# Bounds from the two-particle reduced Hamiltonian: two Ga–H σ bonds and one empty orbital of gallane

Gallane (GaH₃, SMILES [GaH3]). Bond lengths in Å: Ga–H2, Ga–H3 1.57. We keep 4 electrons in 5 localized RHF/def2-SVP orbitals, and freeze the other 30. Filled in the mean field: 1 = σ(Ga–H2), 2 = σ(Ga–H3). Empty: 3 = p(Ga), 4 = σ*(Ga–H2), 5 = σ*(Ga–H3).

H = Σ h_pq E_pq + ½ Σ (pq|rs) (E_pq E_rs − δ_qr E_ps), where E_pq = a†_p↑ a_q↑ + a†_p↓ a_q↓. It is defined by these rounded integrals, in units of 10 millihartree, with h_pq = h_qp and (pq|rs) = (qp|rs) = (rs|pq). Any others are zero.
h11 = −150, h22 = −150, h33 = −103, h44 = −92, h55 = −92, h12 = −6, h14 = 4, h15 = −5, h24 = −5, h25 = 4, h45 = −11
(11|11) = 54, (11|22) = 24, (11|33) = 28, (11|44) = 46, (11|55) = 26, (22|22) = 54, (22|33) = 28, (22|44) = 26, (22|55) = 46, (33|33) = 32, (33|44) = 28, (33|55) = 28, (44|44) = 43, (44|55) = 27, (55|55) = 43
(13|13) = 2, (14|14) = 11, (15|15) = 1, (23|23) = 2, (24|24) = 1, (25|25) = 11, (34|34) = 2, (35|35) = 2, (45|45) = 2
(11|14) = −10, (11|15) = −1, (11|24) = 3, (11|25) = 3, (11|45) = 2, (22|14) = 3, (22|15) = 3, (22|24) = −1, (22|25) = −10, (22|45) = 2, (33|12) = 1, (33|14) = 3, (33|15) = 1, (33|24) = 1, (33|25) = 3, (33|45) = 1, (44|14) = −8, (44|15) = −1, (44|24) = 2, (44|25) = 3, (44|45) = 2, (55|14) = 3, (55|15) = 2, (55|24) = −1, (55|25) = −8, (55|45) = 2
(12|14) = 1, (12|15) = 1, (12|24) = 1, (12|25) = 1, (13|23) = 1, (13|34) = 2, (13|35) = 1, (14|15) = 1, (14|24) = −1, (14|45) = −1, (15|25) = −1, (15|45) = 1, (23|34) = 1, (23|35) = 2, (24|25) = 1, (24|45) = 1, (25|45) = −1, (34|35) = 1

Proved bounds are rounded outwards, and the gaps between them come from the printed numbers. Means, estimates and other approximate numbers below are rounded one at a time, so a list of them can miss its exact total in the last digit, and one that shows as zero may just be small. The bounds and gains that are used to compare choices come from unrounded coefficients, so a proof with rounded ones can differ from them. Choices that are combined are tuned again together, so their gains do not simply add.

The aim is to bound the lowest energy E of 4 electrons from below, with a proof that diagonalizes only a two-particle matrix.

## A trial state

H is small enough to diagonalize numerically, so we use the ground state and its energy to choose a short trial state, allowing up to nine configurations and 36 determinants in all. For an upper bound, mix these configurations, where |200↑↓⟩ means a†_1↑ a†_1↓ a†_4↑ a†_5↓ acting on the vacuum, and so on:
φ1 = |22000⟩
φ2 = |20002⟩ + |02020⟩
φ3 = |200↑↓⟩ − |200↓↑⟩ + |020↑↓⟩ − |020↓↑⟩
φ4 = |↑↓020⟩ − |↓↑020⟩ + |↑↓002⟩ − |↓↑002⟩
φ5 = |2↑0↓0⟩ − |2↓0↑0⟩ + |↑200↓⟩ − |↓200↑⟩
φ6 = |2↑00↓⟩ − |2↓00↑⟩ + |↑20↓0⟩ − |↓20↑0⟩
The determinant |22000⟩ has the energy −2·150 − 2·150 + 54 + 54 + 4·24 = −396. By the Slater–Condon rules, the lower triangle of ⟨φi|H + 396|φj⟩ is
φ1: 0
φ2: 22, 222
φ3: 4, −24, 508
φ4: 4, −20, 0, 452
φ5: −4, −8, 48, 48, 256
φ6: −4, 4, −12, 16, −4, 256
Take ψ = 50 φ1 − 5 φ2 − φ3 − φ4 + φ5 + φ6. Then ⟨ψ|H + 396|ψ⟩ = −6186 and ⟨ψ|ψ⟩ = 2566, so E ≤ −396 − 6186/2566 ≤ −398.41.

## Putting every pair in the lowest pair state

Each of N particles belongs to N − 1 pairs, so H is the sum over all pairs of M/(N − 1), where M = h(1) + h(2) + (N − 1) v(1, 2) is Coleman's reduced Hamiltonian for two particles, and v is the repulsion. If M's lowest eigenvalue is m, then M − m is a sum of projectors on pair states, each of which contributes the square of an operator that removes a pair. There are N(N − 1)/2 pairs, so E ≥ N m/2.

Write s12 for the singlet pair state of orbitals 1 and 2, t12 for their triplets, and so on. The diagonal of M is 2 h_pp + (N − 1)(pp|pp) for s_pp, and h_pp + h_qq + (N − 1)((pp|qq) ± (pq|pq)) for s_pq and t_pq. All eigenvalues below include the off-diagonal elements too, and were bounded in exact arithmetic.

With N = 4 electrons, the diagonal is
s11 −138, s12 −228, s13 −163, s14 −71, s15 −161, s22 −138, s23 −163, s24 −161, s25 −71, s33 −110, s34 −105, s35 −105, s44 −55, s45 −97, s55 −55
t12 −228, t13 −175, t14 −137, t15 −167, t23 −175, t24 −167, t25 −137, t34 −117, t35 −117, t45 −109
Its lowest singlet and triplet eigenvalues are at least −236.67 and −231.28, so E ≥ −2·236.67 = −473.34.

The same can be done with the 6 holes. The completely filled state has the energy 212. Holes repel each other as electrons do, and their one-particle matrix is minus the Fock matrix of that state, h′_pq = −h_pq − Σ_r (2 (pq|rr) − (pr|rq)):
h′11 = −138, h′22 = −138, h′33 = −145, h′44 = −189, h′55 = −189, h′12 = 3, h′15 = −1, h′24 = −1

With N = 6 holes, the diagonal is
s11 −6, s12 −156, s13 −133, s14 −42, s15 −192, s22 −6, s23 −133, s24 −192, s25 −42, s33 −130, s34 −184, s35 −184, s44 −163, s45 −233, s55 −163
t12 −156, t13 −153, t14 −152, t15 −202, t23 −153, t24 −202, t25 −152, t34 −204, t35 −204, t45 −253
Its lowest singlet and triplet eigenvalues are at least −251.7 and −256.86, so E ≥ 212 − 3·256.86 = −558.58.

Electrons do better, so go on with electrons. The bound is still about 74.9 below the upper bound.

## Limits on how the pairs can be distributed

From now on let s12 and t12 also stand for the mean numbers of electron pairs in those states, and n1 for the mean number of electrons in orbital 1. Counting pairs gives 3 n1 = 2 s11 + Σ_q (s1q + t1q), over q ≠ 1. The bound lets all 6 pairs sit in one state, which fermions can't do. None of these quantities can be negative:
- 3 − Σ s, summed over all singlet states, which is half the excess of the total spin squared over its least value.
- 1 − n_p + s_pp, 2 − n_p − n_q + 2 s_pq and 6 − 3 n_p − 3 n_q + 2 t_pq, from squaring the operators that add a pair of electrons (the Q condition).
- n_p − 2 s_pp, n_p + s_pq − t_pq and 3 n_p − 3 s_pq − t_pq, from squaring the operators that flip a spin in p, or move a particle from p to q without or with a spin matrix (the G condition).
Subtracting any positive multiples of them from H only lowers it, and changes only the diagonal of M and a constant. Subtracting x s_pq or x t_pq lowers that element by 3x, and subtracting x n_p lowers each element by x for each of its particles in p.

Optimizing all 71 quantities together shows that they could raise the bound to about −420.86 (computed, not proved), and we look for a short proof that comes close to that. We add a few quantities at a time, and stop when the rest would close little of the gap to the upper bound.

## Round 1

The bound so far would be reached by about these numbers of pairs, after sharing out any under 0.1 among the rest:
s12 = 5.47, s15 = 0.26, s24 = 0.27
They imply n ≈ (1.91, 1.91, 0.00, 0.09, 0.09), against (1.98, 1.98, 0.00, 0.02, 0.02) in ψ. By itself a quantity can help only if it is negative for these numbers, and it can be used most heavily if it is nearly zero in ψ. Each table has a selection of the quantities not yet subtracted. Of those that are clearly negative, it has up to seven that are most negative compared with their effect on M, and any with Σ s. Of those that are clearly positive, it has the one that is smallest in ψ. The last column is what each quantity would add alone, with the best multiples (computed, not proved).

| quantity | for these numbers | in ψ | gain |
| --- | --- | --- | --- |
| 3 − Σ s | −3.00 | 0.00 | 5.4 |
| 1 − n1 + s11 | −0.91 | 0.01 | 28.7 |
| n1 − 2 s11 | 1.91 | 0.00 | 0.0 |
| 1 − n2 + s22 | −0.91 | 0.01 | 28.7 |
| 6 − 3 n1 − 3 n2 + 2 t12 | −5.47 | 0.00 | 5.3 |
| 3 n1 − 3 s12 − t12 | −10.68 | 0.07 | 10.6 |
| 3 n2 − 3 s12 − t12 | −10.67 | 0.07 | 10.6 |
| 3 n4 − 3 s24 − t24 | −0.54 | 0.00 | 3.8 |

Optimizing these together, and leaving out those that add little, leads us to subtract
17(1 − n1 + s11) + 28.6(1 − n2 + s22) + 2(3 n1 − 3 s12 − t12)

This leaves the constant 45.6 to pay, and the diagonal of M becomes
s11 −167, s12 −170.4, s13 −152, s14 −60, s15 −150, s22 −166.6, s23 −134.4, s24 −132.4, s25 −42.4, s33 −110, s34 −105, s35 −105, s44 −55, s45 −97, s55 −55
t12 −182.4, t13 −164, t14 −126, t15 −156, t23 −146.4, t24 −138.4, t25 −108.4, t34 −117, t35 −117, t45 −109
Its lowest singlet and triplet eigenvalues are at least −188.16 and −188.13, so E ≥ −2·188.16 − 45.6 = −421.92.

## Where the slack is

As we saw, all the quantities together give about −420.86. They only change the diagonal of M. The full D, Q and G conditions, whose squares also mix different orbitals, would give about −398.71 with the same limit on the spin (both computed, not proved).

The lower bound is at most 23.51 below the upper bound. Evaluating each nonnegative part in ψ shows where that slack lies.

| part | slack |
| --- | --- |
| 17(1 − n1 + s11) | 0.18 |
| 28.6(1 − n2 + s22) | 0.30 |
| 2(3 n1 − 3 s12 − t12) | 0.14 |
| the pairs above the lowest eigenvalue of M | 22.89 |

## Result

So −421.92 ≤ E ≤ −398.41 is proved for this Hamiltonian. The window is 23.51 wide (about 235 millihartree). Diagonalizing in floating point gives E ≈ −398.62, which isn't part of the proof.

# The same method for 3 electrons in 4 orbitals of MgAl at 3.60 Å

MgAl, with its nuclei 3.60 Å apart along z. We keep 3 electrons in 4 localized ROHF/cc-pVDZ orbitals of the doublet, and freeze the other 22. Filled in the mean field: 1 = s(Al). Half filled: 2 = px(Al). Empty: 3 = py(Al), 4 = pz(Al).

H = Σ h_pq E_pq + ½ Σ (pq|rs) (E_pq E_rs − δ_qr E_ps), where E_pq = a†_p↑ a_q↑ + a†_p↓ a_q↓. It is defined by these rounded integrals, in units of 5 millihartree, with h_pq = h_qp and (pq|rs) = (qp|rs) = (rs|pq). Any others are zero.
h11 = −201, h22 = −146, h33 = −152, h44 = −147, h14 = 2
(11|11) = 70, (11|22) = 59, (11|33) = 63, (11|44) = 63, (22|22) = 56, (22|33) = 52, (22|44) = 53, (33|33) = 63, (33|44) = 56, (44|44) = 63
(12|12) = 12, (13|13) = 14, (14|14) = 14, (23|23) = 3, (24|24) = 3, (34|34) = 4
(11|14) = −1, (22|14) = −2, (33|14) = −1, (44|14) = −1
(12|24) = −1

The aim is to bound the lowest energy E of 3 electrons from below, with a proof that diagonalizes only a two-particle matrix.

## A trial state

H is small enough to diagonalize numerically, so we use the ground state and its energy to choose a short trial state, allowing up to nine configurations and 36 determinants in all. For an upper bound, mix these configurations, where |2↑00⟩ means a†_1↑ a†_1↓ a†_2↑ acting on the vacuum, and so on:
φ1 = |2↑00⟩
φ2 = |0↑20⟩
φ3 = |0↑02⟩
The determinant |2↑00⟩ has the energy −2·201 − 146 + 70 + 2·59 − 12 = −372. By the Slater–Condon rules, the lower triangle of ⟨φi|H + 372|φj⟩ is
φ1: 0
φ2: 14, 86
φ3: 14, 4, 98
Take ψ = 20 φ1 − 3 φ2 − 3 φ3. Then ⟨ψ|H + 372|ψ⟩ = −1632 and ⟨ψ|ψ⟩ = 418, so E ≤ −372 − 1632/418 ≤ −375.90.

## Putting every pair in the lowest pair state

All eigenvalues below include the off-diagonal elements too, and were bounded in exact arithmetic.

With N = 3 electrons, the diagonal is
s11 −262, s12 −205, s13 −199, s14 −194, s22 −180, s23 −188, s24 −181, s33 −178, s34 −179, s44 −168
t12 −253, t13 −255, t14 −250, t23 −200, t24 −193, t34 −195
Its lowest singlet and triplet eigenvalues are at least −280.12 and −255, so E ≥ −1.5·280.12 = −420.18.

The same can be done with the 5 holes. The completely filled state has the energy 244. Holes repel each other as electrons do, and their one-particle matrix is minus the Fock matrix of that state, h′_pq = −h_pq − Σ_r (2 (pq|rr) − (pr|rq)):
h′11 = −199, h′22 = −220, h′33 = −232, h′44 = −239, h′14 = 5

With N = 5 holes, the diagonal is
s11 −118, s12 −135, s13 −123, s14 −130, s22 −216, s23 −232, s24 −235, s33 −212, s34 −231, s44 −226
t12 −231, t13 −235, t14 −242, t23 −256, t24 −259, t34 −263
Its lowest singlet and triplet eigenvalues are at least −255.8 and −263.04, so E ≥ 244 − 2.5·263.04 = −413.6.

Holes do better, so go on with holes. The bound is still about 37.7 below the upper bound.

## Limits on how the pairs can be distributed

From now on let s12 and t12 also stand for the mean numbers of hole pairs in those states, and n1 for the mean number of holes in orbital 1. Counting pairs gives 4 n1 = 2 s11 + Σ_q (s1q + t1q), over q ≠ 1. The bound lets all 10 pairs sit in one state, which fermions can't do. None of these quantities can be negative:
- 4 − Σ s, summed over all singlet states, which is half the excess of the total spin squared over its least value.
- 1 − n_p + s_pp, 2 − n_p − n_q + 2 s_pq and 6 − 3 n_p − 3 n_q + 2 t_pq, from squaring the operators that add a pair of holes (the D condition).
- n_p − 2 s_pp, n_p + s_pq − t_pq and 3 n_p − 3 s_pq − t_pq, from squaring the operators that flip a spin in p, or move a particle from p to q without or with a spin matrix (the G condition).
Subtracting x s_pq or x t_pq lowers that element by 4x, and subtracting x n_p lowers each element by x for each of its particles in p.

Optimizing all 45 quantities together shows that they could raise the bound to about −380.75 (computed, not proved), and we look for a short proof that comes close to that.

## Round 1

The bound so far would be reached by about these numbers of pairs, after sharing out any under 0.1 among the rest:
t34 = 10
They imply n ≈ (0.00, 0.00, 2.50, 2.50), against (0.09, 1.00, 1.96, 1.96) in ψ. That puts more than two holes in orbitals 3 and 4. The last column is what each quantity would add alone, with the best multiples (computed, not proved).

| quantity | for these numbers | in ψ | gain |
| --- | --- | --- | --- |
| 4 − Σ s | 4.00 | 0.00 | 0.0 |
| 1 − n3 + s33 | −1.50 | 0.02 | 6.0 |
| 1 − n4 + s44 | −1.50 | 0.02 | 5.2 |
| 2 − n3 − n4 + 2 s34 | −3.00 | 0.00 | 12.0 |
| n3 + s34 − t34 | −7.50 | 0.04 | 10.0 |
| 3 n3 − 3 s34 − t34 | −2.50 | 0.13 | 4.4 |
| n4 + s34 − t34 | −7.50 | 0.04 | 7.5 |
| 3 n4 − 3 s34 − t34 | −2.50 | 0.13 | 2.5 |

Optimizing these together, and leaving out those that add little, leads us to subtract
2(1 − n4 + s44) + 4(2 − n3 − n4 + 2 s34)

This leaves the constant 10 to pay, and the diagonal of M becomes
s11 −118, s12 −135, s13 −119, s14 −124, s22 −216, s23 −228, s24 −229, s33 −204, s34 −253, s44 −222
t12 −231, t13 −231, t14 −236, t23 −252, t24 −253, t34 −253
Its lowest singlet and triplet eigenvalues are at least −253.09 and −253.05, so E ≥ 244 − 2.5·253.09 − 10 = −398.725.

## Round 2

The bound so far would be reached by about these numbers of pairs, after sharing out any under 0.1 among the rest:
s11 = 0.94, s22 = 0.48, s33 = 0.3, s34 = 0.33, s44 = 1.42, t24 = 6.53
They imply n ≈ (0.47, 1.87, 0.23, 2.43).

| quantity | for these numbers | in ψ | gain |
| --- | --- | --- | --- |
| 4 − Σ s | 0.53 | 0.00 | 0.0 |
| n1 − 2 s11 | −1.41 | 0.00 | 1.6 |
| 1 − n2 + s22 | −0.39 | 0.00 | 0.0 |
| 6 − 3 n1 − 3 n4 + 2 t14 | −2.69 | 0.00 | 0.8 |
| 2 − n2 − n4 + 2 s24 | −2.30 | 0.02 | 2.1 |
| n2 + s24 − t24 | −4.66 | 0.02 | 0.0 |
| n4 + s24 − t24 | −4.11 | 0.98 | 0.0 |
| 6 − 3 n3 − 3 n4 + 2 t34 | −1.97 | 0.00 | 0.0 |

Optimizing these together with the ones subtracted earlier, and leaving out those that add little, leads us to subtract, in all,
9.7(n1 − 2 s11) + 4.5(1 − n2 + s22) + 7.9(1 − n4 + s44) + 4(2 − n2 − n4 + 2 s24) + 4(2 − n3 − n4 + 2 s34)

This leaves the constant 28.4 to pay, and the diagonal of M becomes
s11 −59.8, s12 −136.2, s13 −128.7, s14 −123.8, s22 −217, s23 −219.5, s24 −242.6, s33 −204, s34 −243.1, s44 −225.8
t12 −232.2, t13 −240.7, t14 −235.8, t23 −243.5, t24 −234.6, t34 −243.1
Its lowest singlet and triplet eigenvalues are at least −243.49 and −243.5, so E ≥ 244 − 2.5·243.5 − 28.4 = −393.15.

## Round 3

The bound so far would be reached by about these numbers of pairs, after sharing out any under 0.1 among the rest:
s24 = 0.29, s34 = 0.92, s44 = 0.55, t13 = 0.49, t23 = 3.81, t34 = 3.94
They imply n ≈ (0.12, 1.03, 2.29, 1.56).

| quantity | for these numbers | in ψ | gain |
| --- | --- | --- | --- |
| 4 − Σ s | 2.24 | 0.00 | 0.0 |
| 1 − n3 + s33 | −1.29 | 0.02 | 7.1 |
| 2 − n2 − n3 + 2 s23 | −1.32 | 0.02 | 3.8 |
| n2 + s23 − t23 | −2.79 | 0.02 | 4.2 |
| n3 + s23 − t23 | −1.52 | 0.98 | 1.8 |
| 6 − 3 n2 − 3 n4 + 2 t24 | −1.76 | 0.06 | 2.5 |
| n4 + s34 − t34 | −1.46 | 0.04 | 3.9 |
| 3 n4 − 3 s34 − t34 | −2.01 | 0.13 | 2.7 |

Optimizing these together with the ones subtracted earlier, and leaving out those that add little, leads us to subtract, in all,
11.5(n1 − 2 s11) + 2.8(1 − n3 + s33) + 6(1 − n4 + s44) + 2.9(2 − n2 − n3 + 2 s23) + 3(2 − n2 − n4 + 2 s24) + 4(2 − n3 − n4 + 2 s34)

This leaves the constant 28.6 to pay, and the diagonal of M becomes
s11 −49, s12 −140.6, s13 −124.8, s14 −128.5, s22 −204.2, s23 −239.6, s24 −240.1, s33 −203.8, s34 −240.3, s44 −224
t12 −236.6, t13 −236.8, t14 −240.5, t23 −240.4, t24 −240.1, t34 −240.3
Its lowest singlet and triplet eigenvalues are at least −240.6 and −240.57, so E ≥ 244 − 2.5·240.6 − 28.6 = −386.1.

## Round 4

This round allows every quantity subtracted earlier, including any since left out. With those, the best bound would be reached by about these numbers of pairs, after sharing out any under 0.1 among the rest:
s11 = 0.17, s24 = 0.83, s34 = 0.83, s44 = 1.66, t12 = 0.18, t13 = 0.18, t14 = 0.66, t23 = 0.48, t24 = 2.49, t34 = 2.52
They imply n ≈ (0.34, 1.00, 1.00, 2.66).

| quantity | for these numbers | in ψ | gain |
| --- | --- | --- | --- |
| 4 − Σ s | 0.51 | 0.00 | 0.0 |
| n4 − 2 s44 | −0.66 | 0.00 | 1.5 |
| 2 − n1 − n4 + 2 s14 | −1.00 | 0.00 | 4.6 |
| 6 − 3 n1 − 3 n4 + 2 t14 | −1.69 | 0.00 | 0.3 |
| n2 + s24 − t24 | −0.67 | 0.02 | 0.6 |
| 3 n2 − 3 s24 − t24 | −2.00 | 0.06 | 1.2 |
| n3 + s34 − t34 | −0.69 | 0.04 | 0.7 |
| 3 n3 − 3 s34 − t34 | −2.00 | 0.13 | 1.2 |

Optimizing these together with the ones subtracted earlier, and leaving out those that add little, leads us to subtract, in all,
12(n1 − 2 s11) + 4.7(1 − n2 + s22) + 7.6(1 − n3 + s33) + 5.7(1 − n4 + s44) + 5.3(2 − n1 − n4 + 2 s14) + 3(2 − n2 − n3 + 2 s23) + 2.9(2 − n2 − n4 + 2 s24) + 4(2 − n3 − n4 + 2 s34)

This leaves the constant 48.4 to pay, and the diagonal of M becomes
s11 −35.4, s12 −131.1, s13 −115.1, s14 −161.2, s22 −213.6, s23 −230.8, s24 −229.7, s33 −213.2, s34 −230.5, s44 −213
t12 −227.1, t13 −227.1, t14 −230.8, t23 −230.8, t24 −230.5, t34 −230.5
Its lowest singlet and triplet eigenvalues are at least −230.8 and −230.8, so E ≥ 244 − 2.5·230.8 − 48.4 = −381.4.

## Where the slack is

As we saw, all the quantities together give about −380.75. They only change the diagonal of M. The full D, Q and G conditions, whose squares also mix different orbitals, would give about −376.98 with the same limit on the spin (both computed, not proved).

The lower bound is at most 5.50 below the upper bound.

| part | slack |
| --- | --- |
| 12(n1 − 2 s11) | 0.00 |
| 4.7(1 − n2 + s22) | 0.00 |
| 7.6(1 − n3 + s33) | 0.16 |
| 5.7(1 − n4 + s44) | 0.12 |
| 5.3(2 − n1 − n4 + 2 s14) | 0.00 |
| 3(2 − n2 − n3 + 2 s23) | 0.06 |
| 2.9(2 − n2 − n4 + 2 s24) | 0.06 |
| 4(2 − n3 − n4 + 2 s34) | 0.00 |
| the pairs above the lowest eigenvalue of M | 5.08 |
| rounding of the total and of the rows above | 0.02 |

## Result

So −381.40 ≤ E ≤ −375.90 is proved for this Hamiltonian. The window is 5.50 wide (about 28 millihartree). Diagonalizing in floating point gives E ≈ −375.99, which isn't part of the proof.